Replacing the long-range repulsion in a 14-dot piece of the square lattice by a short-range lower bound

The dots, with one orbital each, lie on a square grid:

     1   2
     3   4   5
 6       7   8   9
10  11  12  13  14

The 17 nearest-neighbour bonds are 1–2, 3–4–5, 7–8–9, 10–11–12–13–14, 1–3, 2–4, 4–7, 5–8, 6–10, 7–12, 8–13 and 9–14. The Hamiltonian is H = −t Σ hᵢⱼ + U Σ nᵢ↑nᵢ↓ + Σ Vᵢⱼnᵢnⱼ, where hᵢⱼ = Σσ (c†ᵢσ cⱼσ + h.c.) hops along a bond. Here t = 1 and U = 4, so energies are in units of t. The last sum has each pair of dots once. At r spacings apart, Vᵢⱼ is 1.6/r rounded to 0.01.

E₀ is the lowest energy of this finite extended Hubbard model with three electrons. How much of the repulsion can a short-range model keep, while staying below it as an operator?

Bounds are rounded outwards (lower ones down, upper ones up), and the uniform repulsion W is rounded down. Errors come from the printed numbers.

Up to one-body terms the repulsion is ½Σᵢⱼ Vᵢⱼnᵢnⱼ, with Vᵢᵢ = U. Some of its rows are:
dot 1: 4.00, 1.60, 1.60, 1.13, 0.72, 0.72, 0.72, 0.57, 0.44, 0.51, 0.53, 0.51, 0.44, 0.38
dot 2: 1.60, 4.00, 1.13, 1.60, 1.13, 0.57, 0.80, 0.72, 0.57, 0.44, 0.51, 0.53, 0.51, 0.44
dot 3: 1.60, 1.13, 4.00, 1.60, 0.80, 1.13, 1.13, 0.72, 0.51, 0.72, 0.80, 0.72, 0.57, 0.44
dot 4: 1.13, 1.60, 1.60, 4.00, 1.60, 0.72, 1.60, 1.13, 0.72, 0.57, 0.72, 0.80, 0.72, 0.57
dot 5: 0.72, 1.13, 0.80, 1.60, 4.00, 0.51, 1.13, 1.60, 1.13, 0.44, 0.57, 0.72, 0.80, 0.72
dot 6: 0.72, 0.57, 1.13, 0.72, 0.51, 4.00, 0.80, 0.53, 0.40, 1.60, 1.13, 0.72, 0.51, 0.39

Put xᵢ = nᵢ − ρᵢ, with ρ = (0.25, 0.23, 0.19, 0.29, 0.13, 0.08, 0.19, 0.31, 0.18, 0.22, 0.21, 0.25, 0.28, 0.19) rounded from the density of H's numerical ground state, so that Σxᵢ = 0; all eigenvalues below are on such neutral vectors. If V − W is positive semidefinite on them, dropping ½x·(V − W)x can only lower the energy. This is Onsager's argument, and it leaves the repulsion W and a one-body potential. The simpler model's ground state, tried in the full H, also gives an upper bound. A uniform on-site W can be as large as V's least eigenvalue, 1.687, whose charge pattern is (0.06, −0.10, −0.09, 0.34, −0.23, 0.04, −0.42, 0.48, −0.19, 0.04, −0.12, 0.38, −0.40, 0.22). With W = 1.68, the dropped term's mean in H's numerical ground state is spread over V's eigenvectors as follows.

eigenvalue v | ⟨x²⟩ along it | ½(v − 1.68)⟨x²⟩
1.687 | 0.2464 | 0.001
1.838 | 0.2347 | 0.019
2.012 | 0.2260 | 0.038
2.162 | 0.2045 | 0.049
2.321 | 0.1845 | 0.059
2.395 | 0.1775 | 0.063
2.640 | 0.2418 | 0.116
2.680 | 0.1964 | 0.098
3.053 | 0.1779 | 0.122
3.637 | 0.1830 | 0.179
4.117 | 0.1609 | 0.196
5.759 | 0.0840 | 0.171
6.298 | 0.0744 | 0.172

A small semidefinite program then chooses, for each of three ranges, a W that is positive semidefinite on neutral vectors and makes that mean nearly least, and V − W ⪰ 0 is checked exactly after rounding. The longest-ranged W is not shown. The table has each entry where some W isn't 0.

dot or pair | V | W on-site | W up to one bond
1 | 4.00 | 1.90 | 2.94
2 | 4.00 | 2.18 | 2.86
3 | 4.00 | 1.80 | 2.21
4 | 4.00 | 1.37 | 2.36
5 | 4.00 | 2.39 | 1.95
6 | 4.00 | 2.04 | 2.42
7 | 4.00 | 1.92 | 2.21
8 | 4.00 | 1.29 | 2.21
9 | 4.00 | 2.23 | 2.73
10 | 4.00 | 2.02 | 3.25
11 | 4.00 | 2.00 | 2.66
12 | 4.00 | 1.46 | 2.76
13 | 4.00 | 1.74 | 2.57
14 | 4.00 | 1.73 | 3.12
1–2 | 1.60 | 0 | 0.62
1–3 | 1.60 | 0 | 0.30
2–4 | 1.60 | 0 | 0.36
3–4 | 1.60 | 0 | 0.20
4–5 | 1.60 | 0 | 0.19
4–7 | 1.60 | 0 | 0.28
5–8 | 1.60 | 0 | 0.22
6–10 | 1.60 | 0 | 0.77
7–8 | 1.60 | 0 | 0.23
7–12 | 1.60 | 0 | 0.36
8–9 | 1.60 | 0 | 0.32
8–13 | 1.60 | 0 | 0.19
9–14 | 1.60 | 0 | 0.67
10–11 | 1.60 | 0 | 0.68
11–12 | 1.60 | 0 | 0.54
12–13 | 1.60 | 0 | 0.52
13–14 | 1.60 | 0 | 0.53

Each interacting model's energy is certified by Cholesky factorization in every spin sector, in about 0.2 s. The best determinant found gives −4.619, which is 0.140 above the last row's upper bound. Errors are measured from that bound, as shares of this correlation energy.

W | largest eigenvalue of V − W | dropped term's mean in H's state | Σ⟨nᵢ↑nᵢ↓⟩ in the simpler model | E₀ ≥ | E₀ ≤ | lower bound's error
none (Hartree) | 6.30 | 3.293 | 0.13 | −8.264 | −4.414 | 2504%
uniform on-site | 4.62 | 1.283 | 0.07 | −6.128 | −4.646 | 978%
on-site | 4.49 | 1.129 | 0.08 | −5.969 | −4.660 | 864%
up to one bond | 2.88 | 0.430 | 0.06 | −5.230 | −4.712 | 336%
up to two bonds | 1.49 | 0.154 | 0.04 | −4.920 | −4.752 | 115%
all of V | 0.00 | 0.000 | 0.04 | −4.760 | −4.759 | –

Cutting V off in the fluctuations x, while keeping the one-body potential, isn't safe. Taking U alone or U and the bonds' Vᵢⱼ as W leaves least eigenvalues of −2.31 and −2.08 in V − W, and gives energies of about −3.311 and −4.273, both above E₀.